Inner projections for two electrons on a sphere

Two electrons on the surface of a sphere in ℝ³ have H = −½(∇₁² + ∇₂²) + V, with V = 0.3/r along the chord r, for unit radius. For a radius of 0.3 bohr the energy is E/0.09 hartree. E is the lowest level of symmetry ¹S, whose states are functions of r alone.

Bounds are rounded outwards (lower ones down, upper ones up). Gaps come from the printed numbers.

Write the state as f(r) times the free state with orbital momenta 0 and 0. On f, H = K + V, and means ⟨…⟩ have the weight r on [0, 2]. Here Krᵏ = ¼k(k + 2) rᵏ − k² rᵏ⁻², so Kr = −1/r + (3/4)r and Kr² = −4 + 2r². Its levels are 0, 2, 6, … ⟨Krᵏ⟩ = 0 and ⟨r⟩ = 4/3 give ⟨r⁻¹⟩ = 1, ⟨r²⟩ = 2, ⟨r³⟩ = 16/5, ⟨r⁴⟩ = 16/3 and ⟨r⁵⟩ = 64/7.

Schwarz's inequality gives V ≥ |g⟩⟨g|/⟨g²/V⟩ for any g. Choosing g = (K − ε)f makes this weaker repulsion solvable: it lifts as many of K's levels above ε as the quadratic form G = ⟨fg⟩ + ⟨g²/V⟩ has negative directions. Try f = 1 + (3/10)r, with Kf = −(3/10)/r + (9/40)r and 1/V = r/0.3:
⟨f²⟩ = ⟨1 + (3/5)r + (9/100)r²⟩ = 1 + 4/5 + 9/50 = 99/50
⟨f Kf⟩ = ⟨−(3/10)/r − 9/100 + (9/40)r + (27/400)r²⟩ = −3/10 − 9/100 + 3/10 + 27/200 = 9/200
⟨rf²⟩ = ⟨r + (3/5)r² + (9/100)r³⟩ = 4/3 + 6/5 + 36/125 = 1058/375
⟨rf Kf⟩ = ⟨−3/10 − (9/100)r + (9/40)r² + (27/400)r³⟩ = −3/10 − 3/25 + 9/20 + 27/125 = 123/500
⟨r(Kf)²⟩ = ⟨(9/100)/r − (27/200)r + (81/1600)r³⟩ = 9/100 − 9/50 + 81/500 = 9/125.
So G ≈ 0.28500 − 3.6200ε + 9.4044ε², negative from 0.110 to 0.275. Hence E ≥ 0.274. This f has the exact cusp, so (K + V)f = 9/100 + (9/40)r, with mean 0.28333 and variance 0.00222. Temple's bound with the free level 2 is 0.282.

At ε = 0.282, one level must be lifted:
f = 1 + 0.28r − 0.023r²
g = −0.28/r − 0.19 + 0.13104r − 0.039514r²
⟨fg⟩ ≈ ⟨−0.28/r − 0.2684 + 0.08428r + 0.0015472r² − 0.0140778r³ + 0.000908822r⁴⟩ ≈ −0.47313
⟨g²/V⟩ ≈ ⟨0.261333/r + 0.354667 − 0.124275r − 0.0922245r² + 0.107289r³ − 0.0345194r⁴ + 0.00520452r⁵⟩ ≈ 0.47266.
G ≈ −0.00047 < 0, so E ≥ 0.282. Bazley's projection on 1, 2, 4, 8 and 16 of K's eigenfunctions gives 0.225, 0.253, 0.268, 0.2753 and 0.2788.

Building f from the first n of 1, r, r², …, with Rayleigh–Ritz in the same, encloses E. Gaps are relative to V's shift of this level, about 0.282.
n | lower | upper | gap | time
2 | 0.2805 | 0.2825 | 0.71% | 9 ms
3 | 0.282269 | 0.282342 | 0.026% | 10 ms
4 | 0.2823358 | 0.2823386 | 0.00099% | 10 ms
6 | 0.2823385343 | 0.2823385384 | 1.5×10⁻⁶% | 20 ms
So 0.2823385343 ≤ E ≤ 0.2823385384.